Lower bounds from smaller clusters, for charges (+1, +4, −3, −2) of masses (3, 1.5, 1.5, 1)

Four point charges move in continuous three-dimensional space, with H = Σ pᵢ²/2mᵢ + Σᵢ<ⱼ qᵢqⱼ/rᵢⱼ and ħ = 1. Particles 1 to 4 have charges +1, +4, −3, −2 and masses 3, 1.5, 1.5, 1. E is the bottom of the spectrum, at zero total momentum. Labels such as 13 name groups of particles. Bound E by splitting H.

Bounds are rounded outwards (lower ones down, upper ones up), with each ν in the sums over pairs rounded down. Gaps, and percentages of them, come from the printed numbers.

If H is split into pieces, E is at least the sum of their ground energies. An attraction −g/r with kinetic energy νk²/2, where the momentum k is conjugate to the separation, has the ground energy −g²/(2ν). An isolated pair has ν = 1/mᵢ + 1/mⱼ:
attracting pairs | g | ν | energy alone
13 | 3 | 1 | −4.5
14 | 2 | 4/3 | −1.5
23 | 12 | 4/3 | −54
24 | 8 | 5/3 | −19.2

Drop the repulsions (12, 34) and divide each particle's kinetic energy equally among its attractions. Rounded down, the pairs get ν₁₃ = 0.5; ν₁₄ = ν₂₃ = 2/3; ν₂₄ = 5/6, so E ≥ −½[9/0.5 + 4/(2/3) + 144/(2/3) + 64/(5/6)] = −158.40. Better, particle 1 gives 0.8 to 13 and 0.2 to 14; 2 gives all to 23; 3 gives 0.08 to 13 and 0.92 to 23; 4 gives 0.15 to 14 and 0.85 to 24. Then ν₁₃ = 0.32; ν₁₄ = 0.2166; ν₂₃ = 1.28; ν₂₄ = 0.85, and E ≥ −½[9/0.32 + 4/0.2166 + 144/1.28 + 64/0.85] ≥ −117.20.

At zero total momentum p₁ can be eliminated, and any combination Σcₙpₙ with cⱼ − cᵢ = 1 (and c₁ = 0) is conjugate to the separation of i and j. A semidefinite program picks
k₁₃ = 0.835p₂ + p₃ + 0.677p₄, ν₁₃ = 0.549
k₁₄ = 0.546p₂ + 0.509p₃ + p₄, ν₁₄ = 0.421
k₂₃ = −0.519p₂ + 0.481p₃ − 0.142p₄, ν₂₃ = 1.287
k₂₄ = −0.323p₂ − 0.177p₃ + 0.677p₄, ν₂₄ = 1.381
To three decimals, Σνk² is 0.999p₂² + 0.999p₃² + 1.332p₄² + 0.666p₂·p₃ + 0.666p₂·p₄ + 0.665p₃·p₄, and twice the kinetic energy is p₂² + p₃² + 1.333p₄² + 0.667p₂·p₃ + 0.667p₂·p₄ + 0.667p₃·p₄. Unrounded, the latter minus the former is positive semidefinite. So E ≥ −½[9/0.549 + 4/0.421 + 144/1.287 + 64/1.381] ≥ −92.07.

A triple can also keep part of a repulsion. Each takes a positive part of the kinetic form, which fixes its three ν (rounded here, with their shares of the isolated values; the rest of each is spent in triples that lack that pair). Its energy is at least inf (hφ)/φ for its Hamiltonian h and any φ > 0 (Barta). Here log φ is a polynomial of 255 terms in compactified distances, and Bernstein expansions verify the infimum. With optimized shares:
234: potential −7.8/r₂₃ − 7.04/r₂₄ + 6/r₃₄, with ν₂₃ = 0.8630 (65%), ν₂₄ = 1.2044 (72%), ν₃₄ = 0.9070 (54%). Its pair 23 alone would have −35.25, and the triple is above −36.430.
123: potential −3/r₁₃ − 4.2/r₂₃ + 3/r₁₂, with ν₁₃ = 0.4666 (47%), ν₂₃ = 0.4703 (35%), ν₁₂ = 0.1306 (13%). Its pair 23 alone would have −18.75, and the triple is above −18.820.
124: potential −2/r₁₄ − 0.96/r₂₄ + 1/r₁₂, with ν₁₄ = 1.0772 (81%), ν₂₄ = 0.4368 (26%), ν₁₂ = 0.2416 (24%). Its pair 14 alone would have −1.857, and the triple is above −2.044.
No attraction goes to 134. So E ≥ −36.430 − 18.820 − 2.044 ≥ −57.30.

From above, 200 correlated Gaussians give E ≤ −56.69, in ball arithmetic. Relative to that energy:
pieces | E ≥ | gap | seconds
pairs, equal shares | −158.40 | 179% | –
pairs, tuned shares | −117.20 | 107% | –
pairs, mixed momenta | −92.07 | 62% | 0.03
triples | −57.30 | 1.1% | 72
Thus −57.30 ≤ E ≤ −56.69, from the row for triples. Triples close 98% of the gap that pairs leave.

The rest is uncertified. The triples' own trial energies add up to −57.11, so up to about 31% of their gap comes from bounding them, and the rest from the splitting. With the repulsions dropped, the best triples would give about −90.8. In the Gaussian state the repulsion is 4.28 (12) and 10.6 (34), or 42% of the pairs' gap of 35.38. Each triple's mean in that state exceeds its bound. The last column is the loss, relative to |E|, of the best splitting without that triple and its copies.
triple | mean | excess, over all copies | loss without it
234 | −36.187 | 0.243 | 35%
123 | −18.594 | 0.226 | 10%
124 | −1.914 | 0.130 | 2.3%

The relaxations' optimal ⟨1/r⟩, beside the Gaussian state's:
pairs | coupling | pairs' optimum | triples' optimum | Gaussians
12 | +4 | dropped | 1.2 | 1.07
13 | −3 | 5.46 | 1.3 | 1.09
14 | −2 | 4.75 | 1.6 | 1.37
23 | −12 | 9.32 | 8.8 | 8.90
24 | −8 | 5.79 | 2.1 | 1.94
34 | +6 | dropped | 1.8 | 1.77